Using the spin of an open shell in a 2-RDM bound: H₆⁻ on a cubic lattice with spacing 1.55 Å

H₆⁻, on the sites (0,0,0), (0,0,1), (1,0,0), (1,1,0), (2,0,0), (3,0,0) of a cubic lattice with spacing 1.55 Å. We keep all 7 electrons, in 6 atom-centred combinations of ROHF/6-31G orbitals of the doublet. They are 1 = s(H1), 2 = s(H2), 3 = s(H3), 4 = s(H4), 5 = s(H5), 6 = s(H6).

H = Σ h_pq E_pq + ½ Σ (pq|rs)(E_pq E_rs − δ_qr E_ps), where E_pq = a_p†a_q + b_p†b_q, and a and b annihilate up and down electrons. Our bounds are for this finite model, defined by these rounded integrals, with h_pq = h_qp, (pq|rs) = (qp|rs) = (rs|pq) and all others zero. Repulsion integrals under 2 were replaced by their mean field. All energies are in millihartree.
h11 = −1621, h22 = −1481, h33 = −1824, h44 = −1608, h55 = −1665, h66 = −1330, h12 = −103, h13 = −104, h14 = −25, h15 = 17, h16 = −6, h23 = −33, h24 = −8, h26 = 3, h34 = −112, h35 = −99, h36 = 13, h45 = −24, h56 = −93
(11|11) = 698, (11|22) = 318, (11|33) = 319, (11|44) = 230, (11|55) = 169, (11|66) = 113, (22|22) = 638, (22|33) = 234, (22|44) = 191, (22|55) = 152, (22|66) = 109, (33|33) = 676, (33|44) = 303, (33|55) = 328, (33|66) = 173, (44|44) = 615, (44|55) = 232, (44|66) = 150, (55|55) = 700, (55|66) = 320, (66|66) = 618
(12|12) = 7, (13|13) = 6, (23|23) = 2, (34|34) = 5, (35|35) = 7, (56|56) = 8
(11|12) = −16, (11|13) = −8, (11|15) = 4, (11|16) = 2, (11|23) = 7, (11|34) = 4, (11|35) = −6, (11|56) = −3, (22|12) = −9, (22|14) = 2, (22|16) = 2, (22|23) = 10, (22|24) = −3, (22|25) = 4, (22|26) = −7, (22|34) = 2, (22|56) = −2, (33|12) = −2, (33|13) = −6, (33|14) = 2, (33|16) = −2, (33|23) = 9, (33|25) = −3, (33|34) = 6, (33|35) = −10, (33|36) = 13, (33|45) = 2, (33|56) = −11, (44|13) = 2, (44|14) = 3, (44|23) = 2, (44|24) = −3, (44|34) = 8, (44|45) = 2, (44|46) = −2, (44|56) = −3, (55|13) = −6, (55|15) = 4, (55|25) = 5, (55|34) = 4, (55|35) = −12, (55|36) = 2, (55|56) = −16, (66|16) = 2, (66|25) = 4, (66|26) = −7, (66|35) = −10, (66|36) = 12, (66|46) = −3, (66|56) = −9
(35|36) = −2

How cheaply can we narrow the window on the energy E of the lowest doublet, and how much comes from its spin alone? The variational 2-RDM (two-electron reduced density matrix) lower bound, or bootstrap, is a semidefinite program. Its unknowns are the one- and two-body moments (expectation values), and it minimizes ⟨H⟩ under conditions that the true state meets. The moments that it finds, the minimizer, need not be those of any state. They can be taken real, and averaged over spin rotations. For an open shell, averaging over rotations makes the program smaller but the bound weaker. We start with the sum rules ⟨N⟩ = 7, ⟨E_pq N⟩ = 7⟨E_pq⟩ and ⟨S²⟩ = ¾, and with ⟨O†O⟩ ≥ 0 for every O that removes two electrons (the P condition), adds two (Q) or moves one (G). Our plan from the start is to take the state with Sz = S in place of the average over rotations. In the first step we compare that with some cheap conditions, and then we set a target for the gap. At each later step we try further conditions, going on to larger ones, up to a limit, if none gains much. We shortlist them by their results, and from that list keep the cheapest that meets the target, or else the cheapest that gains at least three quarters as much as the best.

For orbital 1, say, α1 = a1†a1, β1 = b1†b1, α1′ = 1 − α1, n1 = E11, m1 = 2 − n1, q1 = n1 − 1, S1 is its spin, and s1 projects on single occupation. A configuration lists the number of electrons in each orbital. The upper bound comes from a trial state, here the lowest doublet eigenvector, at −6565.96. Its main configurations, with their weights rounded down, are 112111 15.3%, 111112 14.3%, 111121 8.7%, 112102 8.0%, 111211 7.0%, 121111 5.2%. Numbers are computed in floating point unless they are called proved. Proved bounds are rounded outwards. Unproved energies and gains can be off by 1 in their last digit, as we round them so that they add up. Working uses the printed numbers, an expectation value given without working uses the unrounded moments, and a 0 may be a small number rounded.

Step 1. P, Q and G give −6584.03, which leaves a gap of 18.07. We show a few of the moments, rounded, in units of 10⁻³. We mostly pick ones that differ a lot from the trial state's, or that a test below depends on.
moment | meaning | trial state | minimizer
s5 | s(H5) singly occupied | 637 | 675
s6 | s(H6) singly occupied | 569 | 608
S2·S4 | spin correlation of s(H2) and s(H4) | 7 | 34
S3·S4 | spin correlation of s(H3) and s(H4) | −43 | −115
E31 | an electron from s(H1) to s(H3) | 427 | 433
E43 | an electron from s(H3) to s(H4) | 362 | 394
E65m5 | an electron from s(H5) to s(H6), times holes in s(H5) | 365 | 340
Against the trial state, the minimizer changes the terms of H that move no electrons by −36.0. Among the others, it saves most on moving an electron from s(H3) to s(H4) (−5.7), then an electron from s(H1) to s(H3) (−1.9).

To find the numbered tests, we scan thousands of simple inequalities and equations at the minimizer, and pick a few that it breaks, favouring short ones with a large estimated gain.

(1) X = q5 + q6, the electrons in s(H5) and s(H6) less 2, takes integer values, so X² ≥ X.
⟨X⟩ = ⟨q5 + q6⟩ = 36 + 340 = 376
⟨X²⟩ = ⟨2 − s5 − s6 + 2 q5q6⟩ = 2000 − 675 − 608 + 2(−177) = 363
⟨½X(X − 1)⟩ = ½(363) − ½(376) = −6.5, which is impossible. The trial state gives 17.1.

Erdahl's T1 condition is ⟨O†O + OO†⟩ ≥ 0 for any sum O of products of three annihilators. The three-body terms cancel.
(2) This tests the amplitude for moving an electron from s(H5) to s(H6) with the T1 operators u = a5b5a6, v = a5a6b6 and w = a3b3a6, writing (u,v) for ⟨u†v + vu†⟩.
(u,u) = ⟨α5β5α6 + α5′β5′α6′⟩ = ⟨1 − α5 − β5 − α6 + α5β5 + α5α6 + β5α6⟩ = 1000 − 518 − 518 − 670 + 181 + 196 + 404 = 75
(v,v) = ⟨α5α6β6 + α5′α6′β6′⟩ = ⟨1 − α5 − α6 − β6 + α5α6 + α5β6 + α6β6⟩ = 1000 − 518 − 670 − 670 + 196 + 404 + 366 = 108
(w,w) = ⟨α3β3α6 + α3′β3′α6′⟩ = ⟨1 − α3 − β3 − α6 + α3β3 + α3α6 + β3α6⟩ = 1000 − 603 − 603 − 670 + 284 + 388 + 421 = 217
(u,v) = ⟨b6†b5 − b6†b5α5 − b6†b5α6⟩ = 340 − 170 − 266 = −96
(u,w) = ⟨a5†b5†b3a3⟩ = 36
(v,w) = ⟨−a5†b6†b3a3⟩ = 20
For O = 5u + 4v − w, (O,O) = 25(75) + 16(108) + 217 + 40(−96) − 10(36) − 8(20) = −540, which is impossible. The trial state gives 213.

T2 is like T1, but for products of a creator followed by two annihilators. T2′ extends T2 by letting each of its two squares add its own single annihilators, on any of the same orbitals, to O. Braces limit O to some orbitals. Three sets in braces give the orbitals for each of O's three factors. We can ask that a few orbitals have a positive reduced density matrix, with only the electron numbers and spins that the other orbitals can complete. Its higher moments are new unknowns, shared with any other condition on those orbitals.
A condition's cost is its number of Lagrange multipliers: one for an equation or inequality, and r(r + 1)/2 for each spin block with r rows, which makes 2034 for P, Q and G. Its least eigenvalue is that of its matrix at the current minimizer, in the moments' units, with a row for each distinct product of operators. Its gain is the rise in the bound when we add it and solve again. A density matrix has a row for each allowed state. Higher moments are chosen to make the least eigenvalue as large as possible, even where kept conditions share them.
Instead of averaging over rotations, we can take the member |ψ⟩ of the multiplet with Sz = S. Its up and down moments are then separate unknowns, the sum rules say that N↑ − 4, N↓ − 3 and S₊ = Σ a_p†b_p annihilate it, and each block has one change in Sz instead of one spin.
To search for good orbitals for a type of condition, we estimate the gains of many choices, solve with up to three of the most promising, and list the best. Other candidates may just take the orbitals of a numbered test. In all we solve with 16 conditions, and list 9.
condition | cost | least eigenvalue | gain
(2) with any coefficients | 6 | −14 | 2.26
density matrix of {5,6} | 15 | −1.7 | 0.34
(1) for every choice of orbitals | 15 | – | 0.23
T2′ on {1,2} | 81 | 7.3 | 0.00
density matrix of {3,5,6} | 104 | −1.1 | 3.87
(2) for every choice of orbitals | 120 | – | 2.68
T1 on {1,3,5,6} | 220 | −15 | 4.03
T2 on {1,2,3,4,5,6}†{5,6}{5,6} | 321 | −5.2 | 0.24
P, Q and G for Sz = S | 5772 | – | 5.50
Taking Sz = S gains most in this table, but we put a low cap on the others' cost. Adding all of T1 instead would gain 13.47 at a cost of 2695. As planned, we take Sz = S from now on, and the gap falls to 12.57. We set a target of 1.

Step 2. The unit is now 10⁻⁴.
moment | meaning | trial state | minimizer
q1 | excess electrons in s(H1) | 195 | 489
α2 − β2 | spin density of s(H2) | 206 | 542
α4 − β4 | spin density of s(H4) | 8107 | 7820
E31 | an electron from s(H1) to s(H3) | 4266 | 4339
E65m5 | an electron from s(H5) to s(H6), times holes in s(H5) | 3651 | 3421

The negative eigenvalues of the whole T1 matrix, over spin orbitals, add up to −4616 in those units, with most weight on products of the orbitals 356 (7%), 123 (4%), 135 (4%) and 256 (4%). Those of T2 add up to −20881, led by 3†56 (2%), 6†35 (2%), 5†35 (2%) and 5†56 (2%).

(3) In a doublet, the spins of s(H3) and s(H4) are correlated equally along every axis, since 3 S3z S4z − S3·S4 has spin 2, which can't couple ½ to ½.
⟨3 S3z S4z − S3·S4⟩ = ⟨½ α3α4 − ½ β3α4 − ½ α3β4 + a3†b4†b3a4 + ½ β3β4⟩ = ½(6199) − ½(5717) − ½(1476) + 405 + ½(73) = −55.5, which is impossible.

(4) This tests the amplitude for moving an electron from s(H5) to s(H6) with the T1 operators u = a5b5b6, v = b5a6b6 and w = a3b3b6.
(u,u) = ⟨α5β5β6 + α5′β5′β6′⟩ = ⟨1 − α5 − β5 − β6 + α5β5 + α5β6 + β5β6⟩ = 679
(v,v) = ⟨β5α6β6 + β5′α6′β6′⟩ = ⟨1 − β5 − α6 − β6 + β5α6 + β5β6 + α6β6⟩ = 936
(w,w) = ⟨α3β3β6 + α3′β3′β6′⟩ = ⟨1 − α3 − β3 − β6 + α3β3 + α3β6 + β3β6⟩ = 2233
(u,v) = ⟨a6†a5 − a6†a5β5 − a6†a5β6⟩ = −843
(u,w) = ⟨a5†b5†b3a3⟩ = 374
(v,w) = ⟨−a6†b5†b3a3⟩ = 229
For O = 4u + 3v − w, (O,O) = 16(679) + 9(936) + 2233 + 24(−843) − 8(374) − 6(229) = −3077, which is impossible. The trial state gives 1160.

Spin-resolved P, Q and G count only the part of O|ψ⟩ whose spin equals its Sz = M ≥ 0. With O′ = [S₊, O] and O″ = [S₊, O′], its squared norm is ⟨O†O⟩ − ⟨O′†O′⟩/(2M + 2) + ⟨O″†O″⟩/(2(2M + 2)(2M + 3)). The quadrupole sum rules say that all two-body operators of spin 2 have zero expectation in a doublet.
We solve with 9 conditions, and list 7.
condition | cost | least eigenvalue | gain
T1 on {3,5,6} | 92 | −132 | 2.18
quadrupole sum rules | 120 | – | 0.55
density matrix of {3,5,6} | 218 | – | 3.23
T2 on {1,3,5}†{5,6}{5,6} | 252 | −19 | 0.01
spin-resolved P | 786 | −25 | 0.11
spin-resolved Q | 786 | −58 | 0.15
spin-resolved G | 3294 | −58 | 0.69
We keep the density matrix of {3,5,6}, and the gap falls to 9.34.

Step 3.
moment | meaning | trial state | minimizer
q1 | excess electrons in s(H1) | 195 | 419
α2 − β2 | spin density of s(H2) | 206 | 476
α3 − β3 | spin density of s(H3) | 847 | 586
E31 | an electron from s(H1) to s(H3) | 4266 | 4365
E21m1 | an electron from s(H1) to s(H2), times holes in s(H1) | 3906 | 3522

The negative eigenvalues of T1 add up to −3586, led by 356 (7%), 256 (4%), 123 (4%) and 122 (4%). Those of T2 add up to −15818, led by 2†12 (2%), 3†12 (2%), 1†56 (2%) and 2†56 (2%).

(5) This tests the amplitude for moving an electron from s(H1) to s(H2) with the T1 operators u = a1b1b2, v = b1a2b2, w = a1b1b3 and x = a1b1b5.
(u,u) = ⟨α1β1β2 + α1′β1′β2′⟩ = ⟨1 − α1 − β1 − β2 + α1β1 + α1β2 + β1β2⟩ = 428
(v,v) = ⟨β1α2β2 + β1′α2′β2′⟩ = ⟨1 − β1 − α2 − β2 + β1α2 + β1β2 + α2β2⟩ = 325
(w,w) = ⟨α1β1β3 + α1′β1′β3′⟩ = ⟨1 − α1 − β1 − β3 + α1β1 + α1β3 + β1β3⟩ = 1083
(x,x) = ⟨α1β1β5 + α1′β1′β5′⟩ = ⟨1 − α1 − β1 − β5 + α1β1 + α1β5 + β1β5⟩ = 1491
(u,v) = ⟨a2†a1 − a2†a1β1 − a2†a1β2⟩ = −435
(u,w) = ⟨−b3†b2 + b3†b2α1 + b3†b2β1⟩ = −508
(u,x) = ⟨−b5†b2 + b5†b2α1 + b5†b2β1⟩ = 103
(v,w) = ⟨−a1†b3†b2a2⟩ = 233
(v,x) = ⟨−a1†b5†b2a2⟩ = 94
(w,x) = ⟨−b5†b3 + b5†b3α1 + b5†b3β1⟩ = 209
For O = 6u + 5v + 2w − x, (O,O) = 36(428) + 25(325) + 4(1083) + 1491 + 60(−435) + 24(−508) − 12(103) + 20(233) − 10(94) − 4(209) = −7288, which is impossible. The trial state gives 1286. Mixing in 7288/8574 ≈ 85% of the trial state would repair it, so alone it can close at most that much of the gap.

We solve with 13 conditions, and list 10.
condition | cost | least eigenvalue | gain
(5) alone | 1 | – | 1.13
(5) with any coefficients | 10 | −112 | 1.13
T1 on {1,2,3} | 92 | −114 | 1.66
T1 on {3,5,6} | 92 | 3.5 | 0.00
quadrupole sum rules | 120 | – | 0.46
T2′ on {3,4} | 216 | −1.7 | 0.00
density matrix of {1,2,3} | 218 | – | 2.27
spin-resolved P | 786 | −13 | 0.07
spin-resolved Q | 786 | −37 | 0.13
spin-resolved G | 3294 | −50 | 0.57
The last addition has cut the gain of T1 on {3,5,6} from 2.18 to 0.00. We keep the density matrix of {1,2,3}, and the gap falls to 7.07.

Step 4.
moment | meaning | trial state | minimizer
α2 − β2 | spin density of s(H2) | 206 | 438
α3 − β3 | spin density of s(H3) | 847 | 658
S1·S3 | spin correlation of s(H1) and s(H3) | −1070 | −1224
S3·S4 | spin correlation of s(H3) and s(H4) | −434 | −576
E31 | an electron from s(H1) to s(H3) | 4266 | 4374
Against the trial state, the minimizer changes the terms of H that move no electrons by −10.3. Among the others, it saves most on moving an electron from s(H1) to s(H3) (−2.8), then an electron from s(H1) to s(H5) (−1.5).

The negative eigenvalues of T1 add up to −2878, led by 356 (7%), 256 (5%), 123 (5%) and 126 (4%). Those of T2 add up to −13167, led by 2†12 (2%), 5†56 (2%), 5†12 (2%) and 3†56 (2%).

We solve with 25 conditions, and list 12. From a long list like this one we also drop some at random, but never the best of all.
condition | cost | least eigenvalue | gain
T1 on {1,2,3} | 92 | 5.7 | 0.00
T1 on {1,2,6} | 92 | −37 | 0.08
quadrupole sum rules | 120 | – | 0.33
T1 on {1,3,5,6} | 620 | −62 | 0.79
T2′ on {5,6}†{4}{1,5,6} | 744 | −13 | 0.00
spin-resolved Q | 786 | −27 | 0.15
spin-resolved P | 786 | −17 | 0.04
T2′ on {1,2,3,4,5,6}†{1,2}{1,2} | 1848 | −13 | 0.06
T2′ on {3,4,5} | 1896 | −14 | 0.04
T1 on {1,2,3,5,6} | 2660 | −134 | 2.78
spin-resolved G | 3294 | −41 | 0.54
T2′ on {1,2,3,5,6}†{1,2,6}{1,2,6} | 5210 | −68 | 0.46
We keep T1 on {1,2,3,5,6}, and the gap falls to 4.29.

Step 5.
moment | meaning | trial state | minimizer
α2 − β2 | spin density of s(H2) | 206 | 413
α4 − β4 | spin density of s(H4) | 8107 | 7898
S2·S4 | spin correlation of s(H2) and s(H4) | 73 | 130
S3·S4 | spin correlation of s(H3) and s(H4) | −434 | −597
E31 | an electron from s(H1) to s(H3) | 4266 | 4336

The negative eigenvalues of T1 add up to −1331, led by 123 (5%), 356 (5%), 456 (4%) and 135 (4%). Those of T2 add up to −6986, led by 6†35 (2%), 5†35 (2%), 1†13 (2%) and 3†56 (2%).

We solve with 12 conditions, and list 11.
condition | cost | least eigenvalue | gain
quadrupole sum rules | 120 | – | 0.28
density matrix of {1,3,4} | 218 | – | 0.14
T1 on {1,3,5,6} | 620 | 1.9 | 0.00
spin-resolved P | 786 | −20 | 0.05
spin-resolved Q | 786 | −14 | 0.09
spin-resolved G | 3294 | −41 | 0.41
T2′ on {1,3,4,5,6}†{4,5,6}{4,5,6} | 5210 | −19 | 0.09
all of T1 | 8610 | −89 | 2.49
T2′ on {1,3,5,6} | 9912 | −68 | 0.51
T2′ on {1,3,4,5}†{3,4,5,6}{3,4,5,6} | 10302 | −54 | 0.80
T2 on {1,3,4,5,6}†{3,4,5,6}{3,4,5,6} | 13140 | −56 | 0.41
We keep all of T1, and the gap falls to 1.80.

Step 6.
moment | meaning | trial state | minimizer
α2 − β2 | spin density of s(H2) | 206 | 338
α3 − β3 | spin density of s(H3) | 847 | 764
S2·S6 | spin correlation of s(H2) and s(H6) | −803 | −888
S3·S4 | spin correlation of s(H3) and s(H4) | −434 | −506
E31 | an electron from s(H1) to s(H3) | 4266 | 4309

The whole T1 matrix has hardly any negative part. The negative eigenvalues of T2 add up to −1039, led by 3†56 (3%), 6†35 (3%), 5†35 (2%) and 6†56 (2%).

We solve with 13 conditions, and list 11.
condition | cost | least eigenvalue | gain
quadrupole sum rules | 120 | – | 0.09
density matrix of {1,2,5} | 218 | – | 0.00
spin-resolved Q | 786 | −4.1 | 0.03
spin-resolved P | 786 | −1.3 | 0.01
T1 on {1,2,3,4,6} | 2660 | 0.82 | 0.00
spin-resolved G | 3294 | −15 | 0.07
T2′ on {1,3,4,5}†{3,4,5,6}{3,4,5,6} | 10302 | −6.5 | 0.03
T2 on {1,2,3,5,6}†{2,3,5,6}{2,3,5,6} | 13140 | −5.2 | 0.01
T2′ on {1,3,5,6}†{1,2,3,5,6}{1,2,3,5,6} | 24290 | −37 | 0.39
T2′ on {1,3,4,5,6} | 36960 | −47 | 0.89
all of T2 | 102132 | −31 | 1.66
We keep T2′ on {1,3,4,5,6}, and the gap falls to 0.91.

That meets the target. All three spin-resolved conditions and the quadrupole sum rules, in place of our additions, would leave 11.17. Leaving out each addition in turn would lose 0.01, 0.07, 0.00, 0.65 and 0.89. So T1 on {1,2,3,5,6}, the costliest that the target can spare, could now be dropped, which would save 2660 and leave a gap of 0.91. For comparison, P, Q and G for Sz = S would leave 1.95 with all of T1 at a cost of 8610, or 0.29 with all of T2′ at a cost of 109632.

For the conditions that we kept, the Lagrange multipliers write H as a constant plus terms with nonnegative expectation values (a sum-of-squares certificate, too long to print). Rounding them and the trial state, checking in exact arithmetic and rounding the result outwards proves −6566.88 ≤ E ≤ −6565.96.
Evaluating the certificate in the trial state shows where the remaining gap is, rounded so as to add up: 0.01 in P, 0.07 in Q, 0.16 in G, 0.03 in the density matrix of {3,5,6}, 0.04 in the density matrix of {1,2,3}, 0.34 in all of T1 and 0.26 in T2′ on {1,3,4,5,6}. The other condition has under 0.01.